Effective mass along ∇x from the ground state's density, in a hexagonal lattice with space group P3̄m1

In the infinite continuum, H = −∇² + (∇²√ρ)/√ρ has ground state √ρ, where

ρ = 1 + 0.08 C₁ − 0.15 C₂
C₁ = cos(x + z) + cos(y − z) + cos(x − y − z)
C₂ = cos(x − z) + cos(y + z) + cos(x − y + z)

The coordinates are the phases of the reciprocal basis vectors, in which ∇² = ∂x² + ∂x∂y + ∂y² + 0.5∂z². For small k along ∇x the lowest band is φ|k|². Bound φ = m/m*, which is also a mean-field condensate's superfluid fraction at this density.

Bounds are rounded outwards (lower ones down, upper ones up). Percentages come from the printed numbers.

For periodic u, the state √ρ exp(iκ(x + u)) has energy κ²J, where J = ⟨ρ|∇(x + u)|²⟩ is a mean over the cell. The best u is exact to order κ², so φ = min J. Subdividing the cell proves 0.39 ≤ ρ ≤ 1.61, so φ ≥ 0.39. By Cauchy–Schwarz, any conserved current also gives a lower bound. A uniform one gives φ ≥ 1/⟨1/ρ⟩ ≥ 0.95. At fixed x, ρ averages to 1, so no u(x) improves on φ ≤ 1.

Any u has a residual r = ∇·ρ∇(x + u), and correcting it would lower J by exactly ⟨r (−∇·ρ∇)⁻¹ r⟩. Replacing ρ there by its extremes puts the minimum between J − R/0.39 and J − R/1.61, where R = ⟨r (−∇²)⁻¹ r⟩. These 21 waves are needed, with −∇²f = tf:

wave | t | mean square
f₁ = sin(x + z) | 1.5 | 1/2
f₂ = sin(x − z) | 1.5 | 1/2
f₃ = sin(y + z) + sin(x − y + z) | 1.5 | 1
f₄ = sin(y − z) + sin(x − y − z) | 1.5 | 1
f₅ = sin x | 1 | 1/2
f₆ = sin y + sin(x − y) | 1 | 1
f₇ = sin 2z | 2 | 1/2
f₈ = sin(2x − y) + sin(x + y) | 3 | 1
f₉ = sin(x + 2z) | 3 | 1/2
f₁₀ = sin(x − 2z) | 3 | 1/2
f₁₁ = sin(y + 2z) + sin(x − y + 2z) | 3 | 1
f₁₂ = sin(y − 2z) + sin(x − y − 2z) | 3 | 1
f₁₃ = sin 2x | 4 | 1/2
f₁₄ = sin 2y + sin(2x − 2y) | 4 | 1
f₁₅ = sin(2x − y + 2z) + sin(x + y + 2z) | 5 | 1
f₁₆ = sin(2x − y − 2z) + sin(x + y − 2z) | 5 | 1
f₁₇ = cos(x − 2y) sin 2z | 5 | 1/4
f₁₈ = sin(2x + 2z) | 6 | 1/2
f₁₉ = sin(2x − 2z) | 6 | 1/2
f₂₀ = sin(2y + 2z) + sin(2x − 2y + 2z) | 6 | 1
f₂₁ = sin(2y − 2z) + sin(2x − 2y − 2z) | 6 | 1

∇x·∇C₁ = −f₁ − 0.5 f₄ and ∇x·∇C₂ = −f₂ − 0.5 f₃. So u = 0 has r = −0.08 f₁ + 0.15 f₂ + 0.075 f₃ − 0.04 f₄ and R = 0.08²×(1/2)/1.5 + 0.15²×(1/2)/1.5 + 0.075²×1/1.5 + 0.04²×1/1.5 ≈ 0.01445, giving 0.962 ≤ φ ≤ 0.992. Next vary u in f₁, f₂, f₃ and f₄.

−∇·(C₁∇f₁) = (3/4) f₈ + (3/4) f₁₁ + (3/2) f₁₈
−∇·(C₂∇f₁) = (1/4) f₆ + (1/2) f₇ + f₁₃ + (5/4) f₁₅
−∇·(C₁∇f₂) = (1/4) f₆ − (1/2) f₇ + f₁₃ + (5/4) f₁₆
−∇·(C₂∇f₂) = (3/4) f₈ + (3/4) f₁₂ + (3/2) f₁₉
−∇·(C₁∇f₃) = (1/2) f₅ − (1/4) f₆ + f₇ + f₁₄ + (5/4) f₁₅ + (5/2) f₁₇
−∇·(C₂∇f₃) = (3/4) f₈ + (3/2) f₉ − (3/4) f₁₂ + (3/2) f₂₀
−∇·(C₁∇f₄) = (3/4) f₈ + (3/2) f₁₀ − (3/4) f₁₁ + (3/2) f₂₁
−∇·(C₂∇f₄) = (1/2) f₅ − (1/4) f₆ − f₇ + f₁₄ + (5/4) f₁₆ − (5/2) f₁₇

With coefficients c₁, c₂, c₃ and c₄, J = 1 + 0.08 c₁ − 0.15 c₂ − 0.15 c₃ + 0.08 c₄ + 0.75 c₁² + 0.75 c₂² + 1.5 c₃² + 1.5 c₄². Near its minimum, u = −0.05 f₁ + 0.1 f₂ + 0.05 f₃ − 0.03 f₄ has J ≈ 0.985575 and
r = −0.005 f₁ + 0.005 f₄ − 0.00425 f₅ − 0.00175 f₆ + 0.00075 f₇ + 0.021675 f₈ + 0.01125 f₉ + 0.0036 f₁₀ + 0.0012 f₁₁ + 0.005625 f₁₂ − 0.0155 f₁₃ − 0.0085 f₁₄ − 0.014375 f₁₅ − 0.015625 f₁₆ + 0.00125 f₁₇ + 0.006 f₁₈ + 0.0225 f₁₉ + 0.01125 f₂₀ + 0.0036 f₂₁.
Then R ≈ 0.000435 (its largest parts being 36% from f₈, 11% from f₁₆ and 9.7% from f₁₉), so 0.98445 ≤ φ ≤ 0.98531. The best u has the symmetry of ∇x·∇ρ, and all such waves up to a cutoff give:

symmetrized waves in u | J ≤ | φ ≥ | φ ≤ | width/(1 − φ) | time
7 with t ≤ 1.5 | 0.98554 | 0.98451 | 0.98530 | 5.3% | 0.9 ms
16 with t ≤ 3.5 | 0.98535 | 0.98478 | 0.98521 | 2.9% | 0.5 ms
37 with t ≤ 7 | 0.985118 | 0.985070 | 0.985107 | 0.25% | 0.8 ms
85 with t ≤ 12 | 0.9850973 | 0.9850944 | 0.9850966 | 0.015% | 2 ms
196 with t ≤ 21 | 0.98509595 | 0.98509586 | 0.98509593 | 0.00047% | 3 ms

So 1.01512956 ≤ m*/m ≤ 1.01512964. Second order in ρ − 1 gives 1 − 0.01445, which is provably too high, by about 3.0% of 1 − φ. Along ∇z, φ lies in [0.9851, 0.9852], so that direction is lighter.

Changing the modulation gives:

ρ | second order | certified φ
1 + 0.04 C₁ − 0.075 C₂ | 0.9964 | [0.9963, 0.9964]
1 − 0.15 C₂ | 0.9888 | [0.9885, 0.9886]
1 + 0.08 C₁ | 0.9968 | [0.9967, 0.9968]